Closed walks for free fermions on an infinite sawtooth chain

Each site has one fermion mode, and the number of particles is free. H is the sum of h over all shifts of the site numbers by multiples of 2. Enclose the ground-state energy per cell, e₀, for
  (a) h = (−c₁†c₂ − c₁†c₃ − c₂†c₃ + h.c.) + c₂†c₂
  (b) h = (−c₁†c₂ − 3c₁†c₃ − c₂†c₃ + h.c.) + 2c₂†c₂
  (c) h = (−2c₁†c₂ − 2c₁†c₃ − 3c₂†c₃ + h.c.)

Bounds, including intermediate ones, are rounded outwards (lower ones down, upper ones up). Percentages come from the rounded numbers as printed.

(a) Let T be the one-particle matrix, with traces per cell. Filling its negative levels gives e₀ = (tr T − S)/2, with S = tr |T|. S is bounded through the traces of powers of T, which are sums over closed walks. Here tr T = 1. Applied to each site's unit vector, T, T² and T³ give the nonzero amplitudes (with × marking repeats)
  site 1: {−1 ×4}, {1 ×6, 4}, {−6 ×2, −5 ×2, −2 ×3, −1 ×6}
  site 2: {−1 ×2, 1}, {1 ×4, 3}, {−5 ×2, −1 ×6, 3}
Their squared norms add up to tr T² = 4 + 3 = 7, tr T⁴ = 22 + 13 = 35 and tr T⁶ = 140 + 65 = 205. By Hölder's inequality, √((tr T²)³/tr T⁴) ≤ S ≤ √(n tr T²) for n sites. That is √(7³/35) ≤ S ≤ √(2·7), or 3.1304 ≤ S ≤ 3.7417.

By the rows' sums of absolute values, every level has a size x between 0 and 4. Sum over the levels a polynomial that is nonnegative there, and whose only odd power is x:
  (x − 2)²(4 − x)(x + 8) = −x⁴ + 44x² − 144x + 128, so S ≤ (−35 + 44·7 + 128·2)/144 = 529/144 ≤ 3.6737
  (x² − 4x + 4)²(x² + 8x + 20) = x⁶ − 20x⁴ + 240x² − 512x + 320, so S ≤ (205 − 20·35 + 240·7 + 320·2)/512 = 1825/512 ≤ 3.5645
  x(x − 2)²(4 − x)(x² + 8x + 18) = −x⁶ + 26x⁴ − 232x² + 288x, so S ≥ (205 − 26·35 + 232·7)/288 = 919/288 ≥ 3.1909
Finally, e₀ = (1 − S)/2.

Hence −1.2823 ≤ e₀ ≤ −1.0954, a gap of 12% of the upper bound's depth below the spectrum's mean (at 1/2). A grid of wavevectors gives −1.218 (uncertified).

(b) Here tr T = 2. Applied to each site's unit vector, T, T² and T³ give the nonzero amplitudes
  site 1: {−3 ×2, −1 ×2}, {1 ×4, 3 ×2, 9 ×2, 20}, {−91 ×2, −27 ×2, −19 ×2, −9 ×2, −8, −6 ×2, −4 ×2}
  site 2: {−1 ×2, 2}, {1 ×4, 3 ×2, 6}, {−19 ×2, −9 ×2, −4 ×2, −3 ×2, −2 ×2, 10}
So tr T² = 20 + 6 = 26, tr T⁴ = 584 + 58 = 642 and tr T⁶ = 19072 + 1042 = 20114. By Hölder's inequality, √(26³/642) ≤ S ≤ √(2·26), or 5.2322 ≤ S ≤ 7.2112.

Now x ≤ 8:
  (x − 3)²(8 − x)(x + 14) = −x⁴ + 139x² − 726x + 1008, so S ≤ (−642 + 139·26 + 1008·2)/726 = 2494/363 ≤ 6.8706
  (x² − 8x + 13)²(x² + 16x + 77) = x⁶ − 89x⁴ + 3771x² − 13312x + 13013, so S ≤ (20114 − 89·642 + 3771·26 + 13013·2)/13312 = 837/128 ≤ 6.5391
Finally, e₀ = (2 − S)/2.

Hence −2.2696 ≤ e₀ ≤ −1.6161, a gap of 25% of the upper bound's depth below the spectrum's mean (at 1). A grid of wavevectors gives −2.193.

(c) Here tr T = 0. Applied to each site's unit vector, T, T² and T³ give the nonzero amplitudes
  site 1: {−3, −2 ×3}, {4 ×4, 6 ×4, 21}, {−76 ×2, −75, −60, −48, −26, −24 ×3, −12, −8 ×3}
  site 2: {−3, −2}, {4 ×2, 6 ×4, 13}, {−75, −60, −26 ×3, −24 ×2, −12 ×3, −8}
So tr T² = 21 + 13 = 34, tr T⁴ = 649 + 345 = 994 and tr T⁶ = 25821 + 12901 = 38722. By Hölder's inequality, √(34³/994) ≤ S ≤ √(2·34), or 6.2881 ≤ S ≤ 8.2463.

Now x ≤ 9:
  (x − 4)²(9 − x)(x + 17) = −x⁴ + 201x² − 1352x + 2448, so S ≤ (−994 + 201·34 + 2448·2)/1352 = 1342/169 ≤ 7.9409
  (x² − 10x + 21)²(x² + 20x + 121) = x⁶ − 137x⁴ + 9223x² − 42000x + 53361, so S ≤ (38722 − 137·994 + 9223·34 + 53361·2)/42000 = 6726/875 ≤ 7.6869
Finally, e₀ = −S/2.

Hence −3.8435 ≤ e₀ ≤ −3.1440, a gap of 22% of the upper bound's depth below the spectrum's mean (at 0). A grid of wavevectors gives −3.704.